A two-dimensional donor with Rashba coupling, in an in-plane Zeeman field

In effective atomic units, H = ½p² + ½(σ_xp_y − σ_yp_x) − ½σ_x − 1/r, with Pauli matrices σ. Enclose E, the lowest level with even parity under x → −x combined with σ_x, in the 2D continuum.

Bounds are rounded outwards (lower ones down, upper ones up), and each ε up to which W ≥ 0 is proved is rounded down. Gaps and percentages come from the printed numbers.

Without the attraction, H₀ has the lowest band ½p² − √((½p_y − 0.5)² + (½p_x)²). At its minimum the spin lies along the field, and the energy is E₀ = −0.5²/2 − 0.5 = −0.625. Below, a label (m, spin) stands for its normalized projection on the mirror sector, so that m = 0 with ↑ has the spinor (|↑⟩ + |↓⟩)/√2.

Absorbing the coupling into a matrix gauge field costs at most (0.25 + 0.25)/2, so the diamagnetic inequality gives E ≥ −2 − 0.25 − 0.5 = −2.75. Giving 0.395p² to the attraction puts its lowest level in this sector, n = 1/2, at −2/0.79. Then the band of H₀ − 0.395p² starts at −0.5²/0.42 − 0.5 = −23/21. Together, E ≥ −3.627. From above, the trial function e^(−λr) with n, m, spin = 1/2, 0, ↑ has ⟨H⟩ = 0.5λ² − 2λ − 0.5, and λ = 2 gives E ≤ −2.5.

To prove E ≥ ε, show that H − ε has no negative eigenvalue. For a share t of the kinetic energy, write H − ε = [t(p² + λ²)/2 − 1/r] + W. The bracket is diagonal in the Sturmians, which are Coulomb functions with the common exponent λ and ⟨1/r⟩ = 1. Its entries are tλn − 1, with n = radial nodes + |m| + ½, so only the first few are negative. If W ≥ 0, then W ≥ WP(PWP)⁻¹PW for any projector P (Aronszajn), and with P on a few Sturmians that leaves a finite matrix. For one function φ, with w = ⟨s, Wφ⟩ on each Sturmian s, the determinant changes sign, so that one negative eigenvalue is lifted, if ⟨φ, Wφ⟩ + Σw²/(tλn − 1) < 0. Sturmians left out of a table have w = 0.

Take t = 0.74, λ = 2.2 and ε = −2.772. Then the band of H₀ − 0.37p² starts at −0.5²/0.52 − 0.5 = −51/52. That is at least ε + tλ²/2 = −0.9812, so W ≥ 0. For the single Sturmian φ with n, m, spin = 1/2, 0, ↑,
  Wφ = [0.286/r + 0.352 + ½(σ_xp_y − σ_yp_x) − ½σ_x]φ.
The table has each operator's element between s and φ at λ = 1. By scaling, w is their sum with the weights 0.352/2.2 = 0.16, 0.5 and −0.5/2.2 ≈ −0.22727, plus 0.286 for s = φ.
s (n, m, spin) | overlap | σ_xp_y − σ_yp_x | σ_x | w | tλn − 1 | w²/(tλn − 1)
1/2, 0, ↑ | 1/2 | 0 | 1/2 | 0.2524 | −0.186 | −0.3425
3/2, 0, ↑ | −1/2 | 0 | −1/2 | 0.03364 | 1.442 | 7.8e-4
3/2, 1, ↓ | 0 | √2/2 | 0 | 0.3536 | 1.442 | 0.08671
The last column and ⟨φ, Wφ⟩ = 0.2524 add up to −0.0026 < 0. That lifts the bracket's only negative entry, so E ≥ −2.772.

A mixture φ = Σ c·s does better, at t = 0.79, λ = 2 and ε = −2.72. Then the band of H₀ − 0.395p² starts at −0.5²/0.42 − 0.5 = −23/21. That covers ε + tλ²/2 = −1.14. With ⟨X⟩ for ⟨s, Xφ⟩ at λ = 2,
  w = ⟨s, Wφ⟩ = 0.42·n·c + 0.72⟨1⟩ + 0.5⟨σ_xp_y − σ_yp_x⟩ − 0.5⟨σ_x⟩.
s (n, m, spin) | c | ⟨1⟩ | ⟨σ_xp_y − σ_yp_x⟩ | ⟨σ_x⟩ | w | tλn − 1 | w²/(tλn − 1)
1/2, 0, ↑ | 8 | 2.0000 | −0.70711 | 2.0000 | 1.7664 | −0.21 | −14.858
3/2, 0, ↑ | 0 | −2.0000 | 0 | −2.0000 | −0.44000 | 1.37 | 0.14131
3/2, 1, ↑ | 0 | 0 | 0 | −0.75000 | 0.37500 | 1.37 | 0.103
3/2, 1, ↓ | −1 | −0.75000 | 5.6569 | 0 | 1.6585 | 1.37 | 2.0078
5/2, 0, ↑ | 0 | 0 | 0.70711 | 0 | 0.35356 | 2.95 | 0.0424
5/2, 1, ↑ | 0 | 0 | 0 | 0.43301 | −0.21651 | 2.95 | 0.0159
5/2, 1, ↓ | 0 | 0.43301 | 0 | 0 | 0.31177 | 2.95 | 0.0329
Here Σ cw = 12.47 and the last column sums to −12.51. Their total is negative, so E ≥ −2.72.

Now P takes all Sturmians with n ≤ N. The upper bound is Rayleigh–Ritz's in the same shells, with its own λ, and both are checked in interval arithmetic.
N | functions | λ | t | lower | upper | gap/binding | seconds, given λ
1/2 | 1 | 2.1 | 0.77 | −2.771 | −2.50 | 0.13 | 0.009
3/2 | 4 | 2.3 | 0.68 | −2.71321 | −2.7091 | 0.0020 | 0.009
5/2 | 9 | 2.3 | 0.68 | −2.712317 | −2.712202 | 5.5e-5 | 0.009
9/2 | 25 | 2.3 | 0.68 | −2.712291566 | −2.712291527 | 1.9e-8 | 0.01
The binding energy obeys 2.087291527 ≤ E₀ − E ≤ 2.087291566, and relative gaps use its lower end. The earlier lower bounds fall short of the best upper one by 1.8% (diamagnetic inequality), 44% (shared kinetic energy), 2.9% (one-function projection) and 0.37% (mixture).

Perturbation theory from −2 adds −0.5 at first order, and −0.25 (|m| = 1) at second order. Its total, −2.7500, is below the best lower bound by 1.8% of the binding energy.

At N = 5/2 and λ = 2.3, a small t leaves more Sturmians with tλn < 1, and a large t makes W ≥ 0 fail sooner:
t | 1/(tλ) | W ≥ 0 is proved up to ε = | lower
0.07 | 6.21 | −0.820 | none found
0.2 | 2.17 | −1.186 | −2.71315
0.4 | 1.09 | −1.767 | −2.71246
0.68 | 0.639 | −2.690 | −2.712317
0.83 | 0.524 | −3.431 | −3.431

The best Ritz function's moments (uncertified), with the first trial's in brackets, are ⟨1/r⟩ ≈ 4.05 (4.00), ⟨r⟩ ≈ 0.491 (0.500), ⟨σ_xp_y − σ_yp_x⟩ ≈ −0.832 (0) and ⟨σ_x⟩ ≈ 0.959 (1.00). The weights of abs(m) = 0, 1 and 2 are 0.9399, 0.0600 and 8.7e-5.

Other levels, bounded the same way:
sector | level | lower | upper | level − E ≥ | ≤
odd mirror parity | 1 | −1.8006 | −1.8005 | 0.9116 | 0.9118

The sector's lowest level of H + gσ_x is concave in g, and its slope is the mean ⟨σ_x⟩. So the chords between lower bounds at ±g and E ≤ −2.712291527 enclose that mean.
g | lower at g | lower at −g | mean ≥ | ≤
0.1 | −2.616584702 | −2.808421058 | 0.9570 | 0.9613
0.01 | −2.702700715 | −2.721886630 | 0.95908 | 0.95952
0.002 | −2.710373056 | −2.714210244 | 0.95923 | 0.95936